Local energies for hard-core bosons on a graph of six sites and nine bonds

The bonds ⟨ij⟩ are 1–2, 1–3, 1–4, 2–5, 3–4, 3–6, 4–5, 4–6, 5–6. N bosons, at most one to a site, have H = Σ [V nᵢnⱼ − t(bᵢ†bⱼ + bⱼ†bᵢ)]. Enclose the lowest eigenvalue E₀ for
  (a) N = 2; t = 3; V = 1
  (b) N = 2; t = 3; V = −1
  (c) N = 2; t = 3; V = 4

Bounds are rounded outwards (lower ones down, upper ones up). Percentages come from the rounded numbers as printed.

(a) No off-diagonal element is positive, so by Perron–Frobenius some ground state is nonnegative and has every symmetry. Up to the site permutation (1 5)(3 6), the amplitudes (with their weights) are ψ₁ on 110000 (2), ψ₂ on 101000 (2), ψ₃ on 100100 (2), ψ₄ on 100010 (1), ψ₅ on 100001 (2), ψ₆ on 011000 (2), ψ₇ on 010100 (1), ψ₈ on 001100 (2), ψ₉ on 001001 (1). The weight w counts the configurations that share an amplitude. H is symmetric for the squared norm Σ wψ², and ⟨H⟩ = Σ wψ(Hψ)/Σ wψ². On the amplitudes, H acts as
  (Hψ)₁ = ψ₁ − 3ψ₄ − 3ψ₆ − 3ψ₇
  (Hψ)₂ = ψ₂ − 3ψ₃ − 3ψ₅ − 3ψ₆ − 3ψ₈
  (Hψ)₃ = −3ψ₂ + ψ₃ − 3ψ₄ − 3ψ₅ − 3ψ₇ − 3ψ₈
  (Hψ)₄ = −6ψ₁ − 6ψ₃ − 6ψ₅
  (Hψ)₅ = −3ψ₂ − 3ψ₃ − 3ψ₄ − 3ψ₆ − 3ψ₈ − 3ψ₉
  (Hψ)₆ = −3ψ₁ − 3ψ₂ − 3ψ₅ − 3ψ₆ − 3ψ₇
  (Hψ)₇ = −6ψ₁ − 6ψ₃ − 6ψ₆
  (Hψ)₈ = −3ψ₂ − 3ψ₃ − 3ψ₅ − 2ψ₈ − 3ψ₉
  (Hψ)₉ = −6ψ₅ − 6ψ₈ + ψ₉
The row sums are −8, −11, −14, −18, −18, −15, −18, −14, −11, so E₀ ≥ −18 (Gershgorin).

For any positive ψ, the lowest level is a weighted average of the entry-by-entry ratios Hψ/ψ, as the overlap of ψ with that nonnegative ground state shows. So the least ratio is a lower bound (Barta), while ⟨H⟩ is an upper bound. ψ = (4, 4, 5, 6, 6, 5, 6, 5, 5) gives Hψ = (−47, −59, −76, −90, −90, −75, −84, −70, −61), with ratios −11.75, −14.75, −15.2, −15, −15, −15, −14, −14, −12.2. The least gives E₀ ≥ −76/5 = −15.2, and ⟨H⟩ = (−376 − 472 − 760 − 540 − 1080 − 750 − 504 − 700 − 305)/(32 + 32 + 50 + 36 + 72 + 50 + 36 + 50 + 25) = −5487/383 ≤ −14.3263.

ψ = (7, 9, 11, 13, 13, 11, 12, 10, 9) gives Hψ = (−101, −126, −160, −186, −189, −156, −174, −146, −129), with ratios of about −14.43, −14, −14.55, −14.31, −14.54, −14.18, −14.5, −14.6, −14.33. The least gives E₀ ≥ −73/5 = −14.6, and ⟨H⟩ = (−1414 − 2268 − 3520 − 2418 − 4914 − 3432 − 2088 − 2920 − 1161)/(98 + 162 + 242 + 169 + 338 + 242 + 144 + 200 + 81) ≤ −14.4003.

Hence −14.6 ≤ E₀ ≤ −14.4003, a gap of 1.4% of the trial energy's depth below the best unsymmetrized configuration (at 0). Numerically (uncertified) E₀ ≈ −14.4028, so the lower bound has 99% of the slack.

(b) Now
  (Hψ)₁ = −ψ₁ − 3ψ₄ − 3ψ₆ − 3ψ₇
  (Hψ)₂ = −ψ₂ − 3ψ₃ − 3ψ₅ − 3ψ₆ − 3ψ₈
  (Hψ)₃ = −3ψ₂ − ψ₃ − 3ψ₄ − 3ψ₅ − 3ψ₇ − 3ψ₈
  (Hψ)₄ = −6ψ₁ − 6ψ₃ − 6ψ₅
  (Hψ)₅ = −3ψ₂ − 3ψ₃ − 3ψ₄ − 3ψ₆ − 3ψ₈ − 3ψ₉
  (Hψ)₆ = −3ψ₁ − 3ψ₂ − 3ψ₅ − 3ψ₆ − 3ψ₇
  (Hψ)₇ = −6ψ₁ − 6ψ₃ − 6ψ₆
  (Hψ)₈ = −3ψ₂ − 3ψ₃ − 3ψ₅ − 4ψ₈ − 3ψ₉
  (Hψ)₉ = −6ψ₅ − 6ψ₈ − ψ₉
The row sums are −10, −13, −16, −18, −18, −15, −18, −16, −13, so E₀ ≥ −18.

ψ = (3, 4, 5, 5, 5, 4, 5, 5, 4) gives Hψ = (−45, −61, −77, −78, −81, −63, −72, −74, −64), with ratios −15, −15.25, −15.4, −15.6, −16.2, −15.75, −14.4, −14.8, −16. The least gives E₀ ≥ −81/5 = −16.2, and ⟨H⟩ = (−270 − 488 − 770 − 390 − 810 − 504 − 360 − 740 − 256)/(18 + 32 + 50 + 25 + 50 + 32 + 25 + 50 + 16) = −2294/149 ≤ −15.3959.

ψ = (12, 15, 19, 20, 20, 16, 18, 18, 16) gives Hψ = (−174, −234, −292, −306, −312, −243, −282, −282, −244), with ratios of about −14.5, −15.6, −15.37, −15.3, −15.6, −15.19, −15.67, −15.67, −15.25. The least gives E₀ ≥ −47/3 ≥ −15.6667, and ⟨H⟩ = (−4176 − 7020 − 11096 − 6120 − 12480 − 7776 − 5076 − 10152 − 3904)/(288 + 450 + 722 + 400 + 800 + 512 + 324 + 648 + 256) = −339/22 ≤ −15.4090.

Hence −15.6667 ≤ E₀ ≤ −15.4090, a gap of 1.8% of the trial energy's depth below the best unsymmetrized configuration (at −1). Numerically E₀ ≈ −15.4168, so the lower bound has 97% of the slack.

(c) Now
  (Hψ)₁ = 4ψ₁ − 3ψ₄ − 3ψ₆ − 3ψ₇
  (Hψ)₂ = 4ψ₂ − 3ψ₃ − 3ψ₅ − 3ψ₆ − 3ψ₈
  (Hψ)₃ = −3ψ₂ + 4ψ₃ − 3ψ₄ − 3ψ₅ − 3ψ₇ − 3ψ₈
  (Hψ)₄ = −6ψ₁ − 6ψ₃ − 6ψ₅
  (Hψ)₅ = −3ψ₂ − 3ψ₃ − 3ψ₄ − 3ψ₆ − 3ψ₈ − 3ψ₉
  (Hψ)₆ = −3ψ₁ − 3ψ₂ − 3ψ₅ − 3ψ₆ − 3ψ₇
  (Hψ)₇ = −6ψ₁ − 6ψ₃ − 6ψ₆
  (Hψ)₈ = −3ψ₂ − 3ψ₃ − 3ψ₅ + ψ₈ − 3ψ₉
  (Hψ)₉ = −6ψ₅ − 6ψ₈ + 4ψ₉
The row sums are −5, −8, −11, −18, −18, −15, −18, −11, −8, so E₀ ≥ −18.

ψ = (3, 3, 4, 5, 5, 5, 5, 3, 3) gives Hψ = (−33, −39, −47, −72, −69, −63, −72, −42, −36), with ratios −11, −13, −11.75, −14.4, −13.8, −12.6, −14.4, −14, −12. The least gives E₀ ≥ −72/5 = −14.4, and ⟨H⟩ = (−198 − 234 − 376 − 360 − 690 − 630 − 360 − 252 − 108)/(18 + 18 + 32 + 25 + 50 + 50 + 25 + 18 + 9) = −3208/245 ≤ −13.0938.

ψ = (9, 10, 13, 18, 18, 16, 18, 11, 10) gives Hψ = (−120, −134, −173, −240, −234, −213, −228, −142, −134), with ratios of about −13.33, −13.4, −13.31, −13.33, −13, −13.31, −12.67, −12.91, −13.4. The least gives E₀ ≥ −67/5 = −13.4, and ⟨H⟩ = (−2160 − 2680 − 4498 − 4320 − 8424 − 6816 − 4104 − 3124 − 1340)/(162 + 200 + 338 + 324 + 648 + 512 + 324 + 242 + 100) ≤ −13.1459.

Hence −13.4 ≤ E₀ ≤ −13.1459, a gap of 1.9% of the trial energy's depth below the best unsymmetrized configuration (at 0). Numerically E₀ ≈ −13.1491, so the lower bound has 99% of the slack.